SU(2) electrons at fillings 1/3, 3/5 and 5/3 of the n = 2 Landau level, between two metal gates

Electrons with two degenerate flavours on the infinite plane are confined to the n = 2 Landau level, with ν particles per flux quantum. Lengths are in magnetic lengths ℓ, and energies in e²/ℓ. Metal planes lie at distance 4 on both sides. The pair potential is v(r) = Σⱼ (−1)ʲ/√(r² + 64j²), summed over all integers j, with transform v̂(k) = 2π tanh(4k)/k. The level's form factor is F = 1 − x + (1/8)x², with x = k². We bound ε, the least interaction energy per particle less the uniform mean field, over all flavour states, in this projected model.

Bounds are rounded outwards: lower ones and their terms down, and upper ones (the trial states' energies) up. Gaps and percentages come from the printed numbers.

The guiding centres Rⱼ have a structure factor s = ⟨|Σⱼ exp(ik·Rⱼ)|²⟩/N ≥ 0, averaged over angles and without the mean density's peak. Write x = k² and [f] = ∫s f exp(−x/2) dx. A particle has on average aₘ = 2ν − 2(−1)ᵐ + [Lₘ] ≥ 0 partners of relative angular momentum m, with Laguerre's Lₘ(x). Swapping a pair's flavours gives −(−1)ᵐ, so the SU(2) generators' structure factor, also nonnegative, has moments [Lₘ]′ = 3 − (3/2)aₘ for even m and −3 + (1/2)aₘ for odd m. Pairs of holes can't be negative in number either, so aₘ ≥ 12 − 12/ν for odd m and 4 − 4/ν for even m. With U = (1 − x + (1/8)x²)² v̂/(4π), ε = ε₀ + [U]/2, where ε₀ = −½∫U exp(−x/2) dx = −0.32224, rounded down. Since s ≥ 0, any W ≤ U has [W] ≤ [U], and any Y ≥ 0 has [Y] ≥ 0. A certificate is a W whose moment the constraints bound from below. Interval arithmetic proves each inequality for all x > 0.

ν = 1/3.
W = 0.0754L₀ + 0.04335L₂ + 0.0135L₃ + 0.0612L₄ + 0.0098L₅ = 0.20325 − 0.421x + 0.54905x²/2 − 0.3563x³/6 + 0.1102x⁴/24 − 0.0098x⁵/120 ≤ U
Y = 0.0002L₀ + 0.0001L₂ = 0.0003 − 0.0002x + 0.0001x²/2 ≥ 0

x | 0.5 | 1.2 | 2.4 | 4 | 6.2 | 9.6 | 14.3
U | 0.1982 | 0.0002 | 0.1492 | 0.2500 | 0.0313 | 1.376 | 19.88
W | 0.0542 | 0.0001 | 0.0990 | 0.2030 | 0.0297 | 1.264 | 19.84
Y | 0.0002 | 0.0001 | 0.0001 | 0.0003 | 0.0010 | 0.0030 | 0.0077

So [W] − [Y]′ = 0.3124 − 0.4065ν + 0.0757a₀ + 0.0435a₂ + 0.0135a₃ + 0.0612a₄ + 0.0098a₅, and ε ≥ −0.32224 + 0.08845 = −0.23379.

ν = 3/5.
W = 0.05245L₀ + 0.0339L₂ + 0.0513L₄ + 0.0051L₅ = 0.14275 − 0.2985x + 0.3927x²/2 − 0.2562x³/6 + 0.0768x⁴/24 − 0.0051x⁵/120 ≤ U
Y = 0.0001L₀ ≥ 0

x | 0.5 | 1.2 | 2.4 | 4 | 7.6 | 9.6 | 18.8
U | 0.1982 | 0.0002 | 0.1492 | 0.2500 | 0.0697 | 1.376 | 80.25
W | 0.0374 | 0.00004 | 0.0698 | 0.1332 | 0.0693 | 1.308 | 80.13
Y | 0.0001 | 0.0001 | 0.0001 | 0.0001 | 0.0001 | 0.0001 | 0.0001

So [W] − [Y]′ = 0.2648 − 0.2855ν + 0.0526a₀ + 0.0339a₂ + 0.0513a₄ + 0.0051a₅, and ε ≥ −0.32224 + 0.04675 = −0.27549.

ν = 5/3.
W = 0.0753L₀ − 0.00005L₁ + 0.0433L₂ + 0.01355L₃ + 0.06115L₄ + 0.00975L₅ = 0.203 − 0.42055x + 0.54835x²/2 − 0.35565x³/6 + 0.1099x⁴/24 − 0.00975x⁵/120 ≤ U
Y = 0.0004L₀ − 0.0001L₁ + 0.0002L₂ − 0.0001L₃ + 0.0001L₄ − 0.0001L₅ = 0.0004 + 0.0001x − 0.0005x²/2 + 0.0007x³/6 − 0.0004x⁴/24 + 0.0001x⁵/120 ≥ 0

x | 0.5 | 1.2 | 2.4 | 4 | 6.2 | 9.6 | 14.3
U | 0.1982 | 0.0002 | 0.1492 | 0.2500 | 0.0313 | 1.376 | 19.88
W | 0.0541 | 0.00002 | 0.0990 | 0.2031 | 0.0300 | 1.259 | 19.82
Y | 0.0004 | 0.0003 | 0.0003 | 0.0009 | 0.0022 | 0.0079 | 0.0932

So [W] − [Y]′ ≥ 0.03493 + 0.0759(a₀ − 8/5) + 0.0436(a₂ − 8/5) + 0.0136(a₃ − 24/5) + 0.0613(a₄ − 8/5) + 0.0098(a₅ − 24/5), and ε ≥ −0.32224 + 0.01746 = −0.30478.

Upper bounds come from Hartree–Fock states with full flavours and one partly filled. Uniform occupation f of a flavour gives its particles fε₀.

State | ν = 1/3 | ν = 3/5 | ν = 5/3
uniform occupation | −0.1074 | −0.1933 | −0.2792
stripes | −0.1946 (period 6.1) | −0.2476 (period 6.2) | −0.2967 (period 6.1)
triangular Wigner crystal | −0.1778 | −0.2333 (of holes) | −0.2933 (of holes)
triangular crystal of 2-particle bubbles | −0.2026 | −0.2468 (of holes) | −0.2983 (of holes)
triangular crystal of 3-particle bubbles | −0.1963 | −0.2496 (of holes) | −0.2970 (of holes)
triangular crystal of 4-particle bubbles | −0.1719 | −0.2417 (of holes) | −0.2921 (of holes)

Optimized lower bounds follow, first from the pair constraints up to a given m, and last with one group of them left out.

Constraints | ν = 1/3 | ν = 3/5 | ν = 5/3 | Time
s ≥ 0 alone | −0.3223 | −0.3223 | −0.3223 | –
m ≤ 1 | −0.3223 | −0.3223 | −0.3223 | 0.2 s
m ≤ 3 | −0.3223 | −0.3223 | −0.3223 | 0.2 s
m ≤ 5 | −0.2330 | −0.2753 | −0.3044 | 0.1 s
m ≤ 7 | −0.2303 | −0.2753 | −0.3039 | 0.2 s
m ≤ 11 | −0.2303 | −0.2751 | −0.3039 | 0.4 s
m ≤ 15 | −0.2303 | −0.2751 | −0.3039 | 0.4 s
m ≤ 19 | −0.2302 | −0.2751 | −0.3039 | 0.5 s
m ≤ 19 without aₘ ≥ 0 | −0.3223 | −0.3223 | −0.3039 | –
m ≤ 19 without the flavour channel | −0.2302 | −0.2751 | −0.3039 | –
m ≤ 19 without hole pairs | – | – | −0.3223 | –

With gaps relative to the best trial energy:
At ν = 1/3, −0.2302 ≤ ε ≤ −0.2026 (14%); at maximal polarization, the pair constraints of the one partly filled flavour give ε ≥ −0.2296.
At ν = 3/5, −0.2751 ≤ ε ≤ −0.2496 (10%); at maximal polarization, the pair constraints of the one partly filled flavour give ε ≥ −0.2707.
At ν = 5/3, −0.3039 ≤ ε ≤ −0.2983 (1.9%); at maximal polarization, the pair constraints of the one partly filled flavour give ε ≥ −0.3037.

The first amplitudes at the relaxations' optima are uncertified, and 0 means under 0.0005.

m | 0 | 1 | 2 | 3 | 4 | 5 | 6 | 7
pseudopotential Vₘ | 0.350 | 0.209 | 0.226 | 0.171 | 0.197 | 0.123 | 0.0930 | 0.0745
ν = 1/3: aₘ with pair constraints | 0 | 1.22 | 0 | 0 | 0 | 0 | 0 | 0
in the best trial state | 0 | 1.04 | 0 | 0.38 | 0 | 1.08 | 0 | 1.63
ν = 3/5: aₘ with pair constraints | 0 | 2.53 | 0 | 1.35 | 0 | 0 | 3.02 | 2.58
in the best trial state | 0 | 2.36 | 0 | 1.91 | 0 | 2.00 | 0 | 2.33
ν = 5/3: aₘ with pair constraints | 1.60 | 5.04 | 1.60 | 4.80 | 1.60 | 4.80 | 1.60 | 4.80